A donor beside a square quantum well

An electron between hard walls at z = 0 and 1 has H = ½p² − 1/r, with r measured from z = −0.25 on the axis, in effective atomic units. In the continuum, enclose E, the lowest level with L_z = 0, measured from ½π².

Bounds are rounded outwards (lower ones down, upper ones up), with the costs Δ rounded down, and θ and the lowest K up. Percentages come from the printed bounds, and the one after “at most” is rounded up.

With ρ the distance in the plane, 1/r ≤ 1/ρ gives the two-dimensional level n = 1/2, E ≥ −2.

Subband n is sin(nπz). The next six subbands, 2, 3, 4, 5, 6 and 7, cost 3, 8, 15, 24, 35 and 48 times ½π² more than the lowest, or at least Δ = 14.8, 39.4, 74, 118, 172 and 236. Hydrogen's ground state gives ⟨1/r⟩ ≤ √(2⟨K⟩) for the whole kinetic energy K. The ratio of that bound to K's excess over the threshold falls as K grows. So in the higher subbands it is greatest at their lowest K, about 19.8, where it's √39.6/14.8 ≤ θ = 0.43. So 0.57Δ is left after the attraction. Let V(ρ) be the elements of 1/r from the lowest subband, with V₁ the diagonal one. Keeping that subband alone, the planar well of depth V₁ bounds E from above. Completing a square with each higher subband's remaining cost gives the deeper well W = V₁ + ΣV²/(0.57Δ), which bounds it from below. The table shows three of the V. Its W sums five, unrounded, and charges the rest of the variance to the sixth Δ.
ρ | 1/ρ | V₁ | V to 2 | V to 3 | V to 4 | variance of 1/r | W | 0.35/ρ + 0.485
0.04 | 25.0 | 1.42 | 0.37 | 0.11 | 0.066 | 0.16 | 1.44 | 9.24
0.07 | 14.3 | 1.42 | 0.37 | 0.11 | 0.064 | 0.15 | 1.43 | 5.49
0.1 | 10.0 | 1.41 | 0.36 | 0.11 | 0.062 | 0.15 | 1.42 | 3.99
0.2 | 5.00 | 1.36 | 0.32 | 0.086 | 0.048 | 0.11 | 1.37 | 2.24
0.3 | 3.33 | 1.29 | 0.28 | 0.062 | 0.035 | 0.082 | 1.30 | 1.65
0.5 | 2.00 | 1.13 | 0.19 | 0.026 | 0.016 | 0.036 | 1.14 | 1.19
0.8 | 1.25 | 0.916 | 0.10 | 0.0046 | 0.0064 | 0.010 | 0.917 | 0.923
1 | 1.00 | 0.800 | 0.067 | 1.9e-4 | 0.0041 | 0.0045 | 0.801 | 0.835
2 | 0.500 | 0.467 | 0.014 | −0.0012 | 9.2e-4 | 1.9e-4 | 0.467 | 0.660
3 | 0.333 | 0.323 | 0.0045 | −5.3e-4 | 3.3e-4 | 2.1e-5 | 0.323 | 0.602
The last column is proved to exceed W, so E ≥ −0.485 − 0.35²/(2·0.5²) ≥ −0.730. The mean squared separation along z is 1·(31/48 − 0.5/π²) ≈ 0.595, so far out V₁ ≈ 1/ρ − 0.298/ρ³.

Fine staircases put V₁'s level between −0.52785 and −0.52634, so E ≤ −0.52634. All the V² add up to the variance of 1/r in the lowest subband, so W's sum can stop after a few terms, with the remainder charged to the next Δ:
terms | next Δ | lower | gap/binding | seconds
0 | 14.8 | −0.52955 | 0.61% | 0.7
1 | 39.4 | −0.52949 | 0.60% | 0.6
2 | 74 | −0.52948 | 0.60% | 0.7
3 | 118 | −0.52948 | 0.60% | 0.6
5 | 236 | −0.52948 | 0.60% | 0.7
So one subband misses at most 0.60% of the binding energy, which is taken at the upper bound. The staircases' own error is 48% of the last gap.

The one-subband state has ⟨ρ⟩ ≈ 1.38 and ⟨V₁⟩ ≈ 0.739, and ⟨V²⟩/Δ is 0.013/14.8 ≈ 8.8e-4 for 2, 5.3e-4/39.4 ≈ 1.3e-5 for 3, 1.8e-4/74 ≈ 2.4e-6 for 4, 3.0e-5/118 ≈ 2.5e-7 for 5 and 1.7e-5/172 ≈ 9.9e-8 for 6 (uncertified).

Moving the donor (at the centre only odd n couple):
its z | θ | lower | upper | gap/binding
0.5 | 0.24 | −1.2041 | −1.1749 | 2.5%
0.375 | 0.43 | −1.1664 | −1.1058 | 5.5%
0.25 | 0.43 | −1.0099 | −0.9486 | 6.5%
0.125 | 0.43 | −0.8171 | −0.7905 | 3.4%
0 | 0.43 | −0.68182 | −0.67231 | 1.4%
−0.25 | 0.43 | −0.52948 | −0.52634 | 0.60%